Vibrational levels v = 0 to 6 of ²⁶Mg¹³C

The ³Σ⁻ state of ²⁶Mg¹³C, not rotating and with electron spin ignored, is modelled in cm⁻¹ on the whole line by

H = −4.98 d²/dx² + V, V = 12460y² + 200y³ − 800y⁴ − 500y⁵ + 600y⁶, y = 1 − e⁻ˣ < 1.

Here x = 1.6(r − 2.093) for a bond length r in Å, and the reduced mass 8.6662 u gives the kinetic coefficient K = 4.98. V was fitted to B3LYP/def2-TZVPP energies from 1.79 to 2.69 Å (rms error 2 cm⁻¹ about its unrounded minimum) and made to keep a single well outside that range; the rounded numbers define H.

Enclose the eigenvalues E₀ < … < E₆. Could a single Morse curve have these 7 levels? All claims are about this model, not about experiment.

Bounds, including derived ones and any figure marked "at least", are rounded outwards (lower ones down, upper ones up). Unless stated otherwise, widths and differences come from the printed numbers.

A lower bound on E₆ from a trial function needs one on E₇ first. The Morse curve M = 11960y² lies under V, since V − M ≈ 500y² + 200y³ − 800y⁴ − 500y⁵ + 600y⁶ is never negative for y ≤ 1 (Sturm's theorem). Its levels, 488.1016(v + ½) − 4.98(v + ½)², are lower bounds by the min–max principle: E₀ ≥ 242.8, E₁ ≥ 720.9, E₂ ≥ 1189.1, E₃ ≥ 1647.3, E₄ ≥ 2095.6, E₅ ≥ 2533.9, E₆ ≥ 2962.2 and E₇ ≥ 3380.6.

As trial functions take φ_v = exp(−(49.25 − v)x − 49.72e⁻ˣ) L_v^(98.5 − 2v)(99.44e⁻ˣ), with L a Laguerre polynomial. They are the eigenfunctions of a Morse curve close to 12311(y + 0.000603)², and their mean energies ε and variances σ² are rational. Kato's inequalities, ε − σ²/(β − ε) ≤ E_v ≤ ε + σ²/(ε − α) for E_(v−1) ≤ α < ε < β ≤ E_(v+1), pass each level's best bound so far to its neighbour. Going down, the first step is 3013.75423 − 15.862/(3380.6 − 3013.75423) for E₆. Going up from E₀ ≤ 247.6508, the first step is 735.20407 + 5.0449/487.55327 for E₁.

v | ε | σ² | lower | upper
0 | 247.65073 | 3.150 | 247.6442 | 247.6508
1 | 735.20407 | 5.0449 | 735.1934 | 735.2145
2 | 1212.11008 | 7.5354 | 1212.0939 | 1212.1259
3 | 1678.39394 | 9.1547 | 1678.3738 | 1678.4136
4 | 2134.08015 | 9.8119 | 2134.0581 | 2134.1017
5 | 2579.19252 | 11.007 | 2579.1671 | 2579.2173
6 | 3013.75423 | 15.862 | 3013.7109 | 3013.7908

Lehmann's method uses all functions at once: if (H − λ)(H − 3380.6) is negative on a j-dimensional space, at least j levels lie between λ and 3380.6, and as at most 7 lie below that, E_(7−j) > λ. Take exp(−(43.25 + k)x − 49.72e⁻ˣ) for k = 0, …, N − 1, which span φ₀ to φ₆ at N = 7. With Ritz values from above, the widths for some of the levels, in parts per million of the fundamental (487.6 cm⁻¹), are as follows. The first row is the table above, and the others are taken before rounding. Only the first row's time includes optimizing the exponents.

functions | E₀ | E₁ | E₃ | E₄ | E₅ | E₆ | time
one each | 14 | 43 | 82 | 89 | 100 | 160 | 700 ms
N = 7 | <0.001 | 0.065 | 3.3 | 8.4 | 20 | 78 | 10 ms
N = 11 | <0.001 | <0.001 | <0.001 | 0.017 | 0.42 | 24 | 10 ms
N = 15 | <0.001 | <0.001 | <0.001 | <0.001 | <0.001 | 0.0051 | 20 ms

For v = 4, ε is provably below E_v (by 0.00036), so the mean alone would have been a false upper bound. The best of these enclosures for ²⁶Mg¹³C, rounded outwards, are:

v | E_v | E_v − 2E_(v−1) + E_(v−2)
0 | [247.64708, 247.64709] | –
1 | [735.20064, 735.20065] | –
2 | [1212.10808, 1212.10809] | [−10.64614, −10.64610]
3 | [1678.39368, 1678.39369] | [−10.62186, −10.62182]
4 | [2134.08051, 2134.08052] | [−10.59879, −10.59875]
5 | [2579.19059, 2579.19060] | [−10.57677, −10.57673]
6 | [3013.74509, 3013.74510] | [−10.55560, −10.55556]

A Morse spectrum has equal second differences, so these levels are not one. Extrapolating it from the lowest three gives 15E₂ − 24E₁ + 10E₀ for v = 6. That lies in [3013.27640, 3013.27689], and is too low by at least 0.46 cm⁻¹.

Gaps and ratios use the printed bounds unless stated. Intermediate decimals and uncertified values are each rounded from full precision.